Stability against breakup of t π⁺ d̄ μ⁻

Four point charges move in continuous three-dimensional space, with H = Σ pᵢ²/2mᵢ + Σᵢ<ⱼ qᵢqⱼ/rᵢⱼ and ħ = 1. Particles 1 to 4 are t, d̄, π⁺, μ⁻, with charges +1, −1, +1, −1 and masses 26.58, 17.75, 1.321, 1 in muon masses, so that energies are in muonic hartree. Only Coulomb forces act, and nothing decays. E is the bottom of the spectrum, at zero total momentum. Labels such as 12 name groups of particles. Is there a bound state, and by how much?

All bounds are rounded outwards (lower ones down, upper ones up). Percentages come from the printed numbers and, except the first trial function's, are rounded down.

By the HVZ theorem the continuum starts at the lowest breakup into two fragments. A trial energy proves binding only against lower bounds on those. A fragment with no attraction counts as 0, and a pair with attraction −g/r and ν = 1/mᵢ + 1/mⱼ has −g²/(2ν). Triples are bounded below by a verified local energy (Barta) or by their pairs. Upper bounds come from Gaussians or from their own breakups. Rounded outwards:
12 (t d̄): g = 1, ν = 1/26.58 + 1/17.75, energy [−5.321397, −5.321396]
14 (t μ⁻): g = 1, ν = 1/26.58 + 1, energy [−0.481871, −0.481870]
23 (d̄ π⁺): g = 1, ν = 1/17.75 + 1/1.321, energy [−0.614749, −0.614748]
34 (π⁺ μ⁻): g = 1, ν = 1/1.321 + 1, energy [−0.284576, −0.284575]
123 (t d̄ π⁺): [−5.329120, −5.321396], not shown to be below its pair 12
124 (t d̄ μ⁻): [−5.328000, −5.321396], not shown to be below its pair 12
134 (t π⁺ μ⁻): [−0.482645, −0.481870], not shown to be below its pair 14
234 (d̄ π⁺ μ⁻): [−0.615650, −0.614748], not shown to be below its pair 23

The breakups are:
fragments | their charges | energy
12 + 34 | 0, 0 | [−5.605973, −5.605971]
124 + 3 | −1, +1 | [−5.328000, −5.321396]
123 + 4 | +1, −1 | [−5.329120, −5.321396]
14 + 23 | 0, 0 | [−1.096620, −1.096618]
234 + 1 | −1, +1 | [−0.615650, −0.614748]
134 + 2 | +1, −1 | [−0.482645, −0.481870]
13 + 24 | +2, −2 | 0
The lowest is 12 + 34.

A first trial function is exp(−Σ aᵢⱼrᵢⱼ²), with a₁₂ = 32, a₁₄ = 0.0018, a₂₃ = 0.0029, a₃₄ = 0.091 and the rest zero. Its kinetic energy is (3/2)Σaν ≈ (3/2)(32 × 0.09396 + 0.0018 × 1.038 + 0.0029 × 0.8133 + 0.091 × 1.757) ≈ 4.76. Each ⟨1/r⟩ is √(8/(πΩ)), where Ω is the pair's resistance in a network of conductances aᵢⱼ: Ω₁₂ = 0.03125, Ω₁₃ = 214.4, Ω₁₄ = 216.9, Ω₂₃ = 214.4, Ω₂₄ = 216.9, Ω₃₄ = 10.86. The potential energy is −9.027 + 0.1090 − 0.1084 − 0.1090 + 0.1084 − 0.4842 ≈ −9.51. The total, about −4.75, is 15% short of −5.605973.

Sums of such Gaussians, with every aᵢⱼ locally optimized as a random search adds terms, under a growing cap on their widths, give in ball arithmetic the upper bounds U. Margins are relative, and rounded down.
Gaussians | U | margin below −5.605973 | seconds
1 | −4.7556 | −15.2% | 0.2
3 | −5.5286 | −1.39% | 0.5
8 | −5.5942 | −0.211% | 1.4
20 | −5.605155 | −0.0146% | 2.8
60 | −5.605701 | −0.00486% | 5.8
200 | −5.605908 | −0.00116% | 18

The best U stays 6.3×10⁻⁵ above the fragments' upper bound, with ⟨r₂₄⟩ = 92 in the last trial state. So no binding is found, though these bounds don't exclude it. A separate splitting of H into triples gives E ≥ −5.619, so the binding energy is at most 0.0131.